Temple and Schur bounds for Fe₄ as a sulfide-bridged cubane

Sites 1, 3, 4 are Fe³⁺ (s = 5/2); site 2 is Fe²⁺ (s = 2). H = Σ J Sᵢ·Sⱼ over 6 bonds (model values, cm⁻¹):
J = 300 on 1–3, 1–4
J = 250 on 3–4
J = 130 on 2–3
J = 100 on 1–2, 2–4
Bound E(S), the lowest energy of total spin S, and find the ground state's spin.

Bounds are rounded outwards (lower ones down, upper ones up), and the squared elements w and the terms of Schur's sum are rounded up. Errors and differences come from the printed numbers.

With S(…) summing spins, H is H₀ = 250 S₃·S₄ + 300 S₁·S(3,4) + 100 S(1,3,4)·S₂ plus V = 30 S₂·S₃. If S(3,4) and S(1,3,4) have spins a and b, H₀ has Kambe's levels ε = −25 a(a+1) + 100 b(b+1) + 50 S(S+1) − 3800. Also 30 S₂·S₃ ≥ −30×2×(5/2 + 1) = −210.

By Weyl, a sector's nth level is at least its nth ε − 210; ρ is this bound for n = 2. Its first Kambe state has ⟨H⟩ = η ≥ E, where each bond of V adds J × projection factors × the dot product of the groups it joins. V's squared elements w to other states follow from 6j symbols, and only nonzero ones are listed. Temple gives E ≥ η − Σw/(ρ − η) if η < ρ. The Schur complement gives E ≥ L if L < ρ and Σ w/(ε − 210 − L) ≤ η − L.

S = 1/2, 10 multiplets: (a, b) = (4, 3/2) at ε = −3887.5, (3, 3/2) at −3687.5, (5, 5/2) at −3637.5, (2, 3/2) at −3537.5, …
  η = −3887.5 + 30×(−9/2) = −4022.5, and ρ = −3897.5.
  To (3, 3/2) at −3687.5: w = 30²×27/7 < 3472
  To (5, 5/2) at −3637.5: w = 30²×11/18 = 550
  To (4, 5/2) at −3387.5: w = 30²×1/2 = 450
  To (3, 5/2) at −3187.5: w = 30²×2/63 < 28.58
  Temple: E ≥ −4022.5 − 4500.58/125 ≥ −4058.6.
  Schur: L = −4049.2 works, as 3472/151.7 + 550/201.7 + 450/451.7 + 28.58/651.7 ≤ 22.89 + 2.73 + 1 + 0.05 = 26.67 ≤ 26.7.

S = 3/2, 17 multiplets: (a, b) = (3, 1/2) at ε = −3837.5, (4, 3/2) at −3737.5, (2, 1/2) at −3687.5, (3, 3/2) at −3537.5, …
  η = −3837.5 + 30×(4/3)×(−3/2) = −3897.5, and ρ = −3947.5.
  To (4, 3/2) at −3737.5: w = 30²×30/7 < 3857.2
  To (2, 1/2) at −3687.5: w = 30²×27/4 = 6075
  To (3, 3/2) at −3537.5: w = 30²×5/2 = 2250
  To (2, 3/2) at −3387.5: w = 30²×27/28 < 867.86
  Temple fails, as η ≥ ρ.
  Schur: L = −4015.8 works, as 3857.2/68.3 + 6075/118.3 + 2250/268.3 + 867.86/418.3 ≤ 56.475 + 51.353 + 8.387 + 2.075 = 118.29 ≤ 118.3.

Diagonalization certifies −4038.2250 ≤ E(1/2) ≤ −4038.2249. Errors from that upper end, relative to η − E ≈ −4022.5 + 4038.2249 = 15.7249, with Schur and Ritz keeping the lowest Kambe states exactly:
  Weyl: ≥ −4097.5 (377%)
  Temple: ≥ −4058.6 (130%)
  1 state: ≥ −4049.2 (70%), ≤ −4022.5 (100%)
  2 states: ≥ −4039.4 (7.5%), ≤ −4034.7 (22%)
  3 states: ≥ −4038.77 (3.5%), ≤ −4037.1 (7.2%)
  5 states: ≥ −4038.258 (0.21%), ≤ −4037.83 (2.5%)
  9 states: ≥ −4038.2250 (<0.01%), ≤ −4038.2248 (<0.01%)
Second-order perturbation theory, −4022.5 − 3472/200 − 550/250 − 450/500 − 28.58/700 ≈ −4043.0, is too low by 30% of η − E.

For other spins Weyl gives E(5/2) ≥ −3797.5 from (3, 1/2), E(7/2) ≥ −3347.5 from (4, 3/2), E(9/2) ≥ −2647.5 from (5, 5/2), and no less for the rest. So S = 1/2 is lowest, by between −4015.8 + 4038.2249 = 22.4249 and −3897.5 + 4038.225 = 140.725 cm⁻¹.